The ground-state spin of Fe₁₀ as a 10-site fragment of the triangular lattice

All 10 sites are Fe³⁺ (s = 5/2). H = Σ J Sᵢ·Sⱼ over 12 bonds (model values, cm⁻¹):
J = 50 on 3–4, 4–5, 4–8
J = 40 on 1–3, 2–3, 5–6, 5–9, 7–8, 8–10
J = 20 on 1–2, 6–9, 7–10
Without diagonalizing, which total spin from 0 to 25 has the least energy E(S)? M is the total Sᶻ.

Bounds, including those in the coupled state's steps, are rounded outwards (lower ones down, upper ones up). Differences and the percentage come from the printed bounds.

Lieb–Mattis fails on the loop 1–2–3–1, with its 3 antiferromagnetic bonds. A best collinear state turns 3, 5, 8 down and frustrates 1–2, 6–9, 7–10, for an energy −2812.5 + 2×375 = −2062.5 and |M| = 10.

S(A) sums the spins on the sites A, and a ⊗ b → c gives the sizes of two spins and of their sum. In a coupled state Sᵢ acts as gᵢS(A) (projection theorem), with g = 1 at first. Joining A to B adds the energy K times the product S(A)·S(B), where K = Σ J gᵢgⱼ over the bonds between them:
  Align S(1,2) to 5: g = 1/2, inner bonds 20×6.25 = 125.
  Align S(4,6,9) to 15/2: g = 1/3, inner bonds 20×6.25 = 125.
  S₇ with S₁₀, 5/2 ⊗ 5/2 → 4: product (20 − 8.75 − 8.75)/2 = 1.25, K = 20, energy 25; g scales by 1/2 and 1/2.
  S(4,6,9) with S₅, 15/2 ⊗ 5/2 → 5: product (30 − 63.75 − 8.75)/2 = −21.25, K = 50×(1/3) + 2×40×(1/3) = 130/3, energy −5525/6; g scales by (63.75 − 21.25)/30 = 17/12 and −5/12.
  S(4,5,6,9) with S(7,10), 5 ⊗ 4 → 9: product (90 − 30 − 20)/2 = 20, K = 0, energy 0; g scales by (30 + 20)/90 = 5/9 and 4/9.
  S(4,5,6,7,9,10) with S₈, 9 ⊗ 5/2 → 13/2: product (48.75 − 90 − 8.75)/2 = −25, K = 50×(85/324) + 2×40×(2/9) = 5005/162, energy < −772.376; g scales by (90 − 25)/48.75 = 4/3 and −1/3.
  S(1,2) with S(4…10), 5 ⊗ 13/2 → 23/2: product (143.75 − 30 − 48.75)/2 = 32.5, K = 0, energy 0; g scales by (30 + 32.5)/143.75 = 10/23 and 13/23.
  S(1,2,4…10) with S₃, 23/2 ⊗ 5/2 → 9: product (90 − 143.75 − 8.75)/2 = −31.25, K = 2×40×(5/23) + 50×(1105/5589) > 27.27679, energy < −852.399.
So min E ≤ 2×125 + 25 − 5525/6 − 772.376 − 852.399 < −2270.6, with S = 9. A matrix-product state certifies E(10) ≤ −2338.5. Any sector with a lower bound above that is out.

Split H − 162M into solvable pieces, whose minima add up to a lower bound. M′ is a piece's own M:
  11 S₃·S(1,2) − 38M′ is least at 5/2 ⊗ 5 → 5/2: 11×(−15) − 38×(5/2) = −260; likewise S₅·S(6,9) and S₈·S(7,10)
  9 S₃·S(1,2,4) − 54M′ is least at 5/2 ⊗ 15/2 → 5: 9×(−21.25) − 54×5 = −461.25; likewise S₅·S(4,6,9) and S₈·S(4,7,10)
  41 S₄·S(3,5,8) is least at 5/2 ⊗ 15/2 → 5: 41×(−21.25) = −871.25
  10 S(1,2,3)² − 70M′ is least at spin 5/2: 10×8.75 − 70×(5/2) = −87.5; likewise S(5,6,9)² and S(7,8,10)²
Bonds in several pieces get their full J: 20 + 11 + 9 = 40 on 1–3; 41 + 9 = 50 on 3–4 (and bonds equivalent by symmetry). The pieces' fields total 70 + 54 + 38 = 162 on 1, 2, 3, 5…10; 3×54 = 162 on 4. Subtract the squares' s(s+1) terms, 787.5. The sum is −3×260 − 3×461.25 − 871.25 − 3×87.5 − 787.5 = −4085, so at M = S, E(S) ≥ −4085 + 162S. That reaches −2338.5 at S ≈ 10.78, and excludes S ≥ 11.

A moment bound minimizes ⟨H⟩ requiring only ⟨O†O⟩ ≥ 0 for spin polynomials O of a given degree (at degree 3, scalars and vectors on connected sites), and that S² acts as S(S+1) in the moments used. Optimality adds two facts about a sector's lowest state: ⟨[H, Sᵢ·Sⱼ×Sₖ]⟩ = 0, and ⟨[O, [H, O]]⟩ ≥ 0 for O = Σ c Sᵢ·Sⱼ. Certified bounds on E(S) (costs are for S = 10), with a dash where one wasn't run:
S | multiplets | degree 1 (7 moments, <0.1 s) ≥ | degree 2 (86, <0.1 s) ≥ | + optimality (86, 0.1 s) ≥ | + degree 3 (189, 0.4 s) ≥ | trial ≤
0 | 70,146 | −2420.9 | −2084.3 | – | – | –
1 | 204,050 | −2525.8 | −2141.1 | – | – | –
2 | 319,725 | −2594.1 | −2190.8 | – | – | –
3 | 407,925 | −2654.1 | −2233.7 | – | – | –
4 | 463,155 | −2707.0 | −2269.8 | – | – | –
5 | 484,155 | −2752.9 | −2298.9 | – | – | –
6 | 473,670 | −2792.1 | −2321.2 | – | – | –
7 | 437,590 | −2824.5 | −2336.7 | – | – | –
8 | 383,670 | −2850.2 | −2345.2 | −2344.6 | −2341.7 | −2334.3
9 | 320,166 | −2869.2 | −2347.0 | −2346.3 | −2343.7 | −2336.3
10 | 254,639 | −2881.5 | −2341.7 | −2341.0 | −2338.8 | −2338.5
11 | 193,095 | −2887.2 | −2161.2 | −2159.0 | −2149.8 | −2147.9
The spins not listed are already excluded.

Degree 1 removes none; degree 2 removes S = 0 to 7; optimality removes none; degree 3 removes none. E(10) is enclosed to 0.3 cm⁻¹ (0.013% of 2338.5). The bounds don't decide among S = 8, 9 and 10. The trial energy for S = 9 is 2.2 cm⁻¹ above that for 10, and E(9) is enclosed to 7.4.

Uncertified mean ⟨Sᶻᵢ⟩ at M = S = 10 in the last relaxation (trial state in brackets): 2.37 (2.37) on {1,2,6,7,9,10}, −2.15 (−2.15) on {3,5,8}, 2.24 (2.23) on {4}. Over all sites they add up to M, apart from rounding.